Building the Kantorovich potential of three electrons on 8 sites of a triangular lattice

A finite lattice model has three electrons, at most one per site. Along two unit vectors at 60°, the sites are A (2,0), B (1,1), C (2,1), D (3,1), E (1,2), F (2,2), G (0,3), H (1,3):

   A
  B C D
   E F
  G H

The Coulomb pair energy 120/r is rounded to w = 120, 69, 60, 45 at squared distances r² = 1, 3, 4, 7. The mean occupations are ρ = A 0.65, B 0.5, C 0.45, D 0.35, E 0.35, F 0.25, G 0.25, H 0.2. A plan is a mixture of configurations (lists of occupied sites) with these means, and V is the least mean repulsion of any plan. No quantum state with these occupations has less.

The pair energies are
    B   C   D   E   F   G   H
A 120 120  69  69  60  45  45
B     120  60 120  69  69  60
C         120 120 120  60  69
D              69 120  45  60
E                 120 120 120
F                      69 120
G                         120

Given any potential u on the sites, call a configuration's repulsion minus its sum of u its net energy. If c is the lowest of the 56 net energies, averaging gives V ≥ c + Σ u_i ρ_i. Start from the Hartree potential Σ_{j≠i} w_ij ρ_j, rounded: u = A 198, B 242, C 281, D 206, E 267, F 253, G 190, H 213. The lowest is BCH, with c = 249 − 242 − 281 − 213 = −487, so V ≥ −487 + 695.05 = 208.05.

If every lowest configuration has at most k electrons in a set S, but ρ(S) > k, raising u on S by δ gains δ(ρ(S) − k), until a fuller configuration ties. Each step scans many sets for an S with a large gain. It lists the configurations that are lowest, then one that ties with them soonest and its present net energy.
1. S = A has ρ = 0.65 but gets none from BCH. AEF has 1 there, at 249 − 198 − 267 − 253 = −469, so δ = 18. Now u = (216, 242, 281, 206, 267, 253, 190, 213), c = −487, V ≥ 219.75.
2. S = ABCDG has ρ = 2.2 but gets at most 2 from AEF, BCH. BCG has 3 there, at 249 − 242 − 281 − 190 = −464, so δ = 23. Now u = (239, 265, 304, 229, 267, 253, 213, 213), c = −533, V ≥ 224.35.
3. S = ABCDF has ρ = 2.2 but gets 2 from BCG, BCH, BDG. BCF has 3 there, at 309 − 265 − 304 − 253 = −513, so δ = 20. Now u = (259, 285, 324, 249, 267, 273, 213, 213), c = −573, V ≥ 228.35.
4. S = ABE has ρ = 1.5 but gets 1 from BCF, BCG, BCH, BDG. ABF has 2 there, at 249 − 259 − 285 − 273 = −568, so δ = 5. Now u = (264, 290, 324, 249, 272, 273, 213, 213), c = −578, V ≥ 230.85.
5. S = ACDFGH has ρ = 2.15 but gets 2 from ABF, ADE, BCF, BCG, BCH, BDG. ACG has 3 there, at 225 − 264 − 324 − 213 = −576, so δ = 2. Now u = (266, 290, 326, 251, 272, 275, 215, 215), c = −582, V ≥ 231.15.

The lowest configurations can now be mixed into ρ, and such a plan attains the bound:
probability | configuration | repulsion | sum of u
0.35 | ADE | 69 + 69 + 69 = 207 | 789
0.2 | BCH | 120 + 60 + 69 = 249 | 831
0.15 | ABF | 120 + 60 + 69 = 249 | 831
0.1 | ACG | 120 + 45 + 60 = 225 | 807
0.1 | BCG | 120 + 69 + 60 = 249 | 831
0.05 | AFG | 60 + 45 + 69 = 174 | 756
0.05 | BCF | 120 + 69 + 120 = 309 | 891
Hence V = 0.35·207 + 0.2·249 + 0.15·249 + 0.1·225 + 0.1·249 + 0.05·174 + 0.05·309 = 231.15, which is 116.07 below the mean field, Σ_{i<j} w_ij ρ_i ρ_j = 347.22. Relative to that 116.07, the gap was 20% initially, 9.8% after step 1, 2.4% after step 3 and 0.26% after step 4.

Other starting points would have given:
trial potential | u, rounded | lowest | V ≥ | gap
zero | 0, 0, 0, 0, 0, 0, 0, 0 | ADG | 159 | 62%
the Fermi–Amaldi potential, 2/3 of Σ_{j≠i} w_ij ρ_j | 132, 161, 187, 138, 178, 169, 127, 142 | BDH | 202.45 | 25%
the potential of ρ less the one unit of charge nearest the site (its own first) | 156, 182, 215, 128, 189, 163, 110, 117 | ADE | 225.75 | 4.7%